Choosing moments to bound the energy of a C₁₁H₁₁ cation with one pentagon in the Pariser–Parr–Pople model

The neutral parent is C₁₁H₁₁, with the SMILES [CH2]C(=C)C=CC1=CC=CC1=C. Its 11 carbons, numbered in that order, have one π orbital each, and the 11 bonds are 1–2–3, 4–5–…–11, 2–4 and 6–10. The Hamiltonian is H = −t Σ hᵢⱼ + U Σ nᵢ↑nᵢ↓ + Σ Vᵢⱼ(nᵢ − 1)(nⱼ − 1), where hᵢⱼ = Σσ (c†ᵢσ cⱼσ + h.c.) hops along a bond. Here t = 2.4 eV and U = 11.26 eV. The geometry is idealized as flat, with bonds of 1.4 Å, regular rings, radial bonds from the rings and 120° angles in the chains; 1–2–4–5, 2–4–5–6 and 4–5–6–10 are trans. The last sum has each pair of atoms once. At r Å apart, Vᵢⱼ is Ohno's form U/√(1 + (Ur/14.4)²) rounded to 0.01 eV, which at the shortest distances gives 7.59 eV at 1.40 Å, 5.54 eV at 2.265 Å and 5.25 eV at 2.425 Å.

E₀ is the lowest energy of this finite lattice model with 10 π electrons. Which of 10 families of constraints raise a lower bound on it most?

Bounds are rounded outwards (lower ones down, upper ones up), and in the table of candidates, shares between 1.5% and 2% are rounded down. Unless stated otherwise, gaps and percentages come from the printed numbers.

The Hückel levels are −5.427, −4.402, −2.689, −2.400, −0.922, 0, 0.516, 2.005, 3.967, 4.293 and 5.059 eV, so 10 free electrons close a shell below a gap of 0.922 eV, at a total of −31.68 eV. With the interaction, the best determinant found, with Sᶻ = 1, gives E₀ ≤ −23.350 eV, and a Lanczos vector of spin 1 over 213,444 determinants gives E₀ ≤ −24.458 eV. Their difference, 1.108 eV, serves as the correlation energy.

A ground state makes the matrix ⟨A†B⟩ positive semidefinite for A, B in any list of operators, and has ⟨A†(Σnᵢ − 10)⟩ = 0, so the least ⟨H⟩ under these conditions is a lower bound. The first list has 1, cᵢσ, nᵢ, nᵢ↑nᵢ↓, cᵢ↑cᵢ↓, the spins Sᵢ and their adjoints. Averaging over spin rotations leaves 407 unknown moments, and the bound is −32.658 eV. No state has the optimal moments found. They make atom 6 empty, single and double with probabilities p₀ = 0.047, p₁ = 0.953 and p₂ = 0.000, for which Cauchy–Schwarz limits √(⟨h₅₆⟩² + ⟨h₆₇⟩² + ⟨h₆,₁₀⟩²) to √(8p₁)(√p₀ + √p₂) = 0.60, yet they have √(1.083² + 1.210² + 0.701²) = 1.77.

At atom 2 the equations of motion are
  [c₂↑, H] = −2.4c₁↑ − 2.4c₃↑ − 2.4c₄↑ + 11.26n₂↓c₂↑ + φc₂↑,
  [n₂↓c₂↑, H] = 11.26n₂↓c₂↑ + φn₂↓c₂↑ − 2.4(n₂↓c₁↑ − S⁻₂c₁↓ + c†₁↓c₂↑c₂↓) − 2.4(n₂↓c₃↑ − S⁻₂c₃↓ + c†₃↓c₂↑c₂↓) − 2.4(n₂↓c₄↑ − S⁻₂c₄↓ + c†₄↓c₂↑c₂↓),
where φ = 7.59(n₁ − 1) + 7.59(n₃ − 1) + 7.59(n₄ − 1) + 5.25(n₅ − 1) + … is the potential of the other atoms.
They suggest some of these 10 candidates, each taken together with adjoints, spin-rotated images and i ↔ j:
- Hubbard operators: nᵢ↓cᵢ↑ on the 11 atoms
- bond hops: c†ᵢσ cⱼσ′ on the 11 bonds
- bond pairs: cᵢσ cⱼσ′ on the 11 bonds
- spin-dressed electrons: Sᶻᵢcⱼ↑ + S⁻ᵢcⱼ↓ on the 11 bonds
- charge-dressed electrons: nᵢcⱼ↑ on the 11 bonds
- pair-dressed holes: c†ⱼ↓cᵢ↑cᵢ↓ on the 11 bonds
- electron triples: cᵢ↑cᵢ↓cⱼ↑ on the 11 bonds
- assisted hops: Σσ (nᵢ,−σ − ½)c†ᵢσ cⱼσ on the 11 bonds
- distant charge dressings: nᵢcₖ↑ on the 14 pairs i, k two bonds apart
- two-site density matrices: ρ ⪰ 0 on the 11 bonds

Each round tries every candidate left. The table gives the share of the remaining gap that it closes, and the best is kept. A row ends when its family is kept, and too large means over 3500 moments. Nothing tried in round 6 reaches 2%, so we stop there. Figures for sets whose bounds aren't printed use unrounded values.

candidate | round 1 | round 2 | round 3 | round 4 | round 5 | round 6
Hubbard operators | 40% | 15% | 13% | 13% | too large | too large
bond hops | 63%
bond pairs | 21% | 12% | 19% | 6% | 6%
spin-dressed electrons | 0% | 21%
charge-dressed electrons | 25% | 8% | 10% | 15%
pair-dressed holes | 25% | 8% | 21%
electron triples | <0.1% | 7% | 4% | 7% | 3% | 1%
assisted hops | 22% | 7% | 12% | 8% | too large | too large
distant charge dressings | 1.7% | 1% | 5% | too large | too large | too large
two-site density matrices | 22% | 1.7% | 11% | 3% | 1% | 1%

round | added | moments | largest block | seconds for the kept set | E₀ ≥ | gap/correlation energy
1 | bond hops | 932 | 44 | 1.4 | −27.505 | 275%
2 | spin-dressed electrons | 1305 | 44 | 2.3 | −26.859 | 217%
3 | pair-dressed holes | 2009 | 55 | 5.5 | −26.358 | 171%
4 | charge-dressed electrons | 3069 | 77 | 18 | −26.070 | 145%
5 | bond pairs | 3222 | 77 | 18 | −25.977 | 137%

The spin-dressed electrons work together with the bond hops: they raise the bound by under 0.001 eV in round 1, but by 0.646 eV in round 2. Once the bond hops are in, the gain from Hubbard operators falls from 3.294 eV to 0.466 eV. Leaving one family out of the final set multiplies its gap by 1.78 (bond hops), 1.51 (spin-dressed electrons), 1.13 (pair-dressed holes), 1.17 (charge-dressed electrons) and 1.06 (bond pairs).

Here are some uncertified moments of the optima found, beside the trial state's. Some spin correlations are left out.

moment | round 1 | round 2 | round 5 | trial state
⟨n₁⟩ | 0.806 | 0.798 | 0.797 | 0.903
⟨n₂⟩ | 0.981 | 0.972 | 0.984 | 1.012
⟨n₃⟩ | 0.827 | 0.823 | 0.817 | 0.922
⟨n₄⟩ | 0.936 | 0.947 | 0.948 | 0.832
⟨n₅⟩ | 0.947 | 0.938 | 0.931 | 0.928
⟨n₆⟩ | 0.973 | 0.989 | 0.986 | 0.953
⟨n₇⟩ | 0.912 | 0.915 | 0.913 | 0.867
⟨n₁↑n₁↓⟩ | 0.037 | 0.036 | 0.036 | 0.062
⟨n₂↑n₂↓⟩ | 0.181 | 0.213 | 0.206 | 0.219
⟨n₃↑n₃↓⟩ | 0.042 | 0.042 | 0.041 | 0.070
⟨n₄↑n₄↓⟩ | 0.126 | 0.148 | 0.145 | 0.120
⟨n₅↑n₅↓⟩ | 0.142 | 0.155 | 0.151 | 0.183
⟨n₆↑n₆↓⟩ | 0.157 | 0.190 | 0.184 | 0.201
⟨n₇↑n₇↓⟩ | 0.105 | 0.129 | 0.131 | 0.138
⟨h₁₂⟩ | 1.264 | 1.234 | 1.173 | 1.140
⟨h₂₃⟩ | 1.252 | 1.221 | 1.165 | 1.132
⟨h₂₄⟩ | 0.887 | 0.872 | 0.915 | 0.933
⟨h₄₅⟩ | 1.388 | 1.392 | 1.361 | 1.271
⟨h₅₆⟩ | 1.060 | 1.043 | 1.032 | 1.170
⟨h₆₇⟩ | 1.160 | 1.151 | 1.126 | 1.031
⟨h₆,₁₀⟩ | 0.907 | 0.861 | 0.819 | 0.693
⟨S₁·S₂⟩ | – | −0.208 | −0.214 | −0.210
⟨S₂·S₃⟩ | – | −0.207 | −0.214 | −0.208
⟨S₂·S₄⟩ | – | −0.100 | −0.143 | −0.116
⟨S₄·S₅⟩ | – | −0.268 | −0.291 | −0.201
⟨S₅·S₆⟩ | – | −0.150 | −0.187 | −0.162
⟨S₆·S₇⟩ | – | −0.179 | −0.195 | −0.119

With the multipliers checked in interval arithmetic, the families kept give −25.977 ≤ E₀ ≤ −24.458 eV. For the plain Hubbard model on the same graph, in units of t, here is the bracket with the first list and Hubbard operators, and the share of it that one more family closes.

model | Hubbard, U = 1t | Hubbard, U = 2t | Hubbard, U = 4t
E₀ ≤ | −11.016 | −9.344 | −7.181
E₀ ≥ | −11.310 | −10.105 | −8.522
bond hops | 8% | 5% | 5%
bond pairs | 0% | 0% | 0%
spin-dressed electrons | 62% | 53% | 50%
charge-dressed electrons | 17% | 12% | 12%
pair-dressed holes | 11% | 5% | 3%
electron triples | 0% | 0% | 0%
assisted hops | 0.4% | 0% | 1%
distant charge dressings | 18% | 12% | 8%
two-site density matrices | 6% | 2% | 6%